Bounds on the spin states of two spin-1/2 ions joined by two ligands at 80°

The cluster has six orbitals and 10 electrons, with model parameters in eV:
- ions A and B: orbital d₁ at ε = −6; U = 8
- ligands L and M: orbitals x and y at ε = −6; U = 3, J = 0.6
Each atom has Σ εᵢnᵢ + U Σ nᵢ↑nᵢ↓, plus Kanamori's (U − 5J/2)nᵢnⱼ − 2J Sᵢ·Sⱼ + J(c†ᵢ↑c†ᵢ↓cⱼ↓cⱼ↑ + h.c.) for each pair of its orbitals. The hopping −t Σσ (c†ᵢσ cⱼσ + h.c.) has t = 0.51 for A(d₁)–L(x) and A(d₁)–M(x); t = −0.51 for B(d₁)–L(x) and B(d₁)–M(x); t = 0.61 for A(d₁)–L(y), B(d₁)–L(y), A(d₁)–M(y) and B(d₁)–M(y); t = −0.1 for A(d₁)–B(d₁).

E(S) is this finite model's lowest energy with total spin S, measured from −36 eV, the rounded minimum without hopping. Which spin is lowest, and how much of the Hilbert space does a proof need?

Bounds are rounded outwards (lower ones down, upper ones up, after a tiny safety margin that can shift even round values). Differences and percentages come from the printed numbers.

Write n(s) for an atom with n electrons and spin s. The atomic multiplets used below are
- A and B: 0(0) at 0; 1(1/2) at −6; 2(0) at −4
- L and M: 2(1) at −10.8; 2(0) at −9.6 and −8.4; 3(1/2) at −12; 4(0) at −12

Sort the states of spin S into classes by the multiplet on each atom, merging classes that differ by a symmetry of the bond pattern. If a state's parts have lengths xₖ, then ⟨H⟩ ≥ Σ fₖxₖ² − 2Σ τₖₗxₖxₗ, where fₖ is class k's atomic energy and τₖₗ, for l < k, is the norm of the hopping between two classes. So this comparison matrix's lowest eigenvalue bounds E(S) from below. The matrix has six classes for S = 0 and four classes for S = 1. Hopping within a class lowers f by the amount shown.

class | A L M B | f | τ to earlier rows, S = 0 | τ to earlier rows, S = 1 | x² at the bound, S = 0 | true weight
1 | 1(1/2) 4(0) 4(0) 1(1/2) | 0 | – | – | 0.622 | 0.696
2 | 2(0) 4(0) 3(1/2) 1(1/2) | 2 | 1.59 to 1, 0.100 within | 1.59 to 1, 0.100 within | 0.333 | 0.281
3 | 2(0) 3(1/2) 3(1/2) 2(0) | 4 | 1.22 to 2 | 1.22 to 2 | 0.018 | 0.015
4 | 2(0) 4(0) 2(1) 2(0) | 5.2 | no such state | 1.12 to 2 | – | –
5 | 2(0) 4(0) 2(0) 2(0) | 6.4 | 1.12 to 2 | no such state | 0.007 | 0.006
6 | 2(0) 4(0) 2(0) 2(0) | 7.6 | 1.12 to 2 | no such state | 0.006 | 0.0004
7 | 2(0) 4(0) 4(0) 0(0) | 8 | 0.200 to 1, 1.59 to 2 | no such state | 0.014 | 0.002

With their entries unrounded, the matrices' lowest eigenvalues are at least −1.194 and −1.037. Next, keep all states below a cut in f. Alone they give an upper bound. Keeping their coupling to the rest, whose own block is replaced by floors from its comparison matrix, gives a lower bound. For S = 0 the cuts keep 1, 9 and 13 of 21 states. The last row is a verified diagonalization, and the others took 0.06 s in all.

method | E(0) | E(1)
classes by charge alone | ≥ −1.156 | ≥ −1.037
classes by multiplet | ≥ −1.194 | ≥ −1.037
cut at 1 eV | [−1.194, 0.001] | [−1.037, 0.001]
cut at 3 eV | [−1.015, −0.883] | [−0.991, −0.875]
cut at 6 eV | [−1.015, −0.950] | [−0.991, −0.990]
all states | [−1.0150, −1.0149] | [−0.9902, −0.9901]

For S = 0 the multiplet bound misses the last row's upper end by 0.1791 eV, or 18% of |E(0)|, which measures the gain from hopping. Making the true state's couplings between classes all negative changes nothing, so the slack comes from its parts not attaining the norms and floors. Finer classes needn't help: for S = 0, splitting the charge classes by multiplet lowers the bound. The ground state is a singlet, and the triplet is 24.7 to 24.9 meV higher. Given its upper bound, the rows down to the cut at 3 eV already exclude the other spin shown.

With every hopping scaled, the bound by multiplet and a numerical eigenvector give these brackets.

factor | E(0) | E(1) | width/|E(0)|
0.25 | [−0.0807, −0.0779] | [−0.0785, −0.0771] | 3.6%
0.5 | [−0.322, −0.295] | [−0.3002, −0.2912] | 9.2%
1.5 | [−2.377, −1.943] | [−1.980, −1.880] | 22%
2 | [−3.711, −2.980] | [−3.017, −2.861] | 25%